Effective mass along ∇x from the ground state's density, in a tetragonal lattice with space group P4₂/nbc

In the infinite continuum, H = −∇² + (∇²√ρ)/√ρ has ground state √ρ, where

ρ = 1 − 0.2 C₁ − 0.6 C₂
C₁ = cos 2x cos z − cos 2y cos z
C₂ = sin 2x cos y sin z + cos x sin 2y sin z

The coordinates are the phases of the reciprocal basis vectors, in which ∇² = ∂x² + ∂y² + 0.25∂z². For small k along ∇x the lowest band is φ|k|². Bound φ = m/m*, which is also a mean-field condensate's superfluid fraction at this density.

Bounds and percentage ranges are rounded outwards (lower limits down, upper ones up). Percentages come from the printed numbers.

For periodic u, the state √ρ exp(iκ(x + u)) has energy κ²J, where J = ⟨ρ|∇(x + u)|²⟩ is a mean over the cell. The best u is exact to order κ², so φ = min J. Subdividing the cell proves 0.07 ≤ ρ ≤ 1.93, so φ ≥ 0.07. By Cauchy–Schwarz, any conserved current also gives a lower bound. A uniform one gives φ ≥ 1/⟨1/ρ⟩ ≥ 0.83, and straight streamlines (Leggett) the mean of each line's harmonic mean, φ ≥ 0.86. At fixed x, ρ averages to 1, so no u(x) improves on φ ≤ 1.

Any u has a residual r = ∇·ρ∇(x + u), and correcting it would lower J by exactly ⟨r (−∇·ρ∇)⁻¹ r⟩. Replacing ρ there by its extremes puts the minimum between J − R/0.07 and J − R/1.93, where R = ⟨r (−∇²)⁻¹ r⟩. These 28 waves are needed, with −∇²f = tf:

wave | t | mean square
f₁ = sin 2x cos z | 4.25 | 1/4
f₂ = cos 2x cos y sin z | 5.25 | 1/8
f₃ = sin x sin 2y sin z | 5.25 | 1/8
f₄ = cos x sin y | 2 | 1/4
f₅ = cos y sin 2z | 2 | 1/4
f₆ = cos x sin y cos 2z | 3 | 1/8
f₇ = sin 2x | 4 | 1/2
f₈ = sin 2x cos 2z | 5 | 1/4
f₉ = cos 2x cos y sin 2z | 6 | 1/8
f₁₀ = sin x sin 2y sin 2z | 6 | 1/8
f₁₁ = sin 2x cos 2y | 8 | 1/4
f₁₂ = sin 2x cos 2y cos 2z | 9 | 1/8
f₁₃ = cos 3x sin y | 10 | 1/4
f₁₄ = cos x sin 3y | 10 | 1/4
f₁₅ = cos 3x sin y cos 2z | 11 | 1/8
f₁₆ = cos x sin 3y cos 2z | 11 | 1/8
f₁₇ = sin 3x sin 2y sin 2z | 14 | 1/8
f₁₈ = cos 2x cos 3y sin 2z | 14 | 1/8
f₁₉ = sin 4x | 16 | 1/2
f₂₀ = sin 4x cos 2z | 17 | 1/4
f₂₁ = cos 4x cos y sin 2z | 18 | 1/8
f₂₂ = cos 3x sin 3y | 18 | 1/4
f₂₃ = sin x sin 4y sin 2z | 18 | 1/8
f₂₄ = cos 3x sin 3y cos 2z | 19 | 1/8
f₂₅ = sin 4x cos 2y | 20 | 1/4
f₂₆ = sin 2x cos 4y | 20 | 1/4
f₂₇ = sin 4x cos 2y cos 2z | 21 | 1/8
f₂₈ = sin 2x cos 4y cos 2z | 21 | 1/8

∇x·∇C₁ = −2 f₁ and ∇x·∇C₂ = 2 f₂ − f₃. So u = 0 has r = 0.4 f₁ − 1.2 f₂ + 0.6 f₃ and R = 0.4²×(1/4)/4.25 + 1.2²×(1/8)/5.25 + 0.6²×(1/8)/5.25 ≈ 0.05227, giving 0.253 ≤ φ ≤ 0.973, which gains nothing from below. Next vary u in f₁, f₂ and f₃.

−∇·(C₁∇f₁) = −2 f₁₁ − (9/4) f₁₂ + 2 f₁₉ + (17/8) f₂₀
−∇·(C₂∇f₁) = (1/8) f₅ + (5/8) f₁₀ + (13/8) f₁₇ − (17/8) f₂₁
−∇·(C₁∇f₂) = (3/8) f₅ − (7/8) f₉ − (15/8) f₁₈ + (19/8) f₂₁
−∇·(C₂∇f₂) = (1/8) f₄ − (3/16) f₆ + (5/8) f₁₃ + (5/8) f₁₄ − (11/16) f₁₅ − (11/16) f₁₆ + f₁₉ − (17/16) f₂₀ + (9/8) f₂₂ − (19/16) f₂₄ + (5/4) f₂₅ − (21/16) f₂₇
−∇·(C₁∇f₃) = −(7/8) f₁₀ + (15/8) f₁₇ − (19/8) f₂₃
−∇·(C₂∇f₃) = (1/8) f₄ − (3/16) f₆ + (1/4) f₇ − (5/16) f₈ − (5/8) f₁₃ + (5/8) f₁₄ + (11/16) f₁₅ − (11/16) f₁₆ − (9/8) f₂₂ + (19/16) f₂₄ − (5/4) f₂₆ + (21/16) f₂₈

With coefficients c₁, c₂ and c₃, J = 1 − 0.2 c₁ + 0.3 c₂ − 0.15 c₃ + 1.0625 c₁² + 0.65625 c₂² + 0.65625 c₃². Near its minimum, u = 0.09 f₁ − 0.23 f₂ + 0.11 f₃ has J ≈ 0.9478 and
r = 0.0175 f₁ + 0.0075 f₂ + 0.0225 f₃ − 0.009 f₄ − 0.0105 f₅ + 0.0135 f₆ + 0.0165 f₇ − 0.020625 f₈ + 0.04025 f₉ + 0.0145 f₁₀ − 0.036 f₁₁ − 0.0405 f₁₂ − 0.1275 f₁₃ − 0.045 f₁₄ + 0.14025 f₁₅ + 0.0495 f₁₆ + 0.129 f₁₇ + 0.08625 f₁₈ − 0.102 f₁₉ + 0.184875 f₂₀ − 0.224 f₂₁ − 0.2295 f₂₂ − 0.05225 f₂₃ + 0.24225 f₂₄ − 0.1725 f₂₅ − 0.0825 f₂₆ + 0.181125 f₂₇ + 0.086625 f₂₈.
Then R ≈ 0.00415 (its largest parts being 18% from f₂₂, 12% from f₂₀ and 9.8% from f₁₃), so 0.888 ≤ φ ≤ 0.946. The best u has the symmetry of ∇x·∇ρ, and all such waves up to a cutoff give:

symmetrized waves in u | J ≤ | φ ≥ | φ ≤ | width/(1 − φ) | time
13 with t ≤ 5.25 | 0.948 | 0.889 | 0.946 | 99% | 0.9 ms
32 with t ≤ 10 | 0.948 | 0.895 | 0.946 | 88% | 2 ms
71 with t ≤ 17 | 0.946 | 0.908 | 0.945 | 64% | 1 ms
163 with t ≤ 29 | 0.9429 | 0.9348 | 0.9427 | 14% | 3 ms
367 with t ≤ 50 | 0.9422 | 0.9403 | 0.9422 | 3.3% | 16 ms

So 1.0613 ≤ m*/m ≤ 1.0635. The table's percentages take 1 − φ as 0.0578. Second order in ρ − 1 gives 1 − 0.05227, which is provably too high, by 9.5% to 13% of 1 − φ. Along ∇z, φ lies in [0.9941, 0.9942], so that direction is lighter.

Changing the modulation gives:

ρ | second order | certified φ
1 − 0.1 C₁ − 0.3 C₂ | 0.9869 | [0.9866, 0.9867]
1 − 0.6 C₂ | 0.9571 | [0.9509, 0.9524]
1 − 0.2 C₁ | 0.9906 | [0.9904, 0.9905]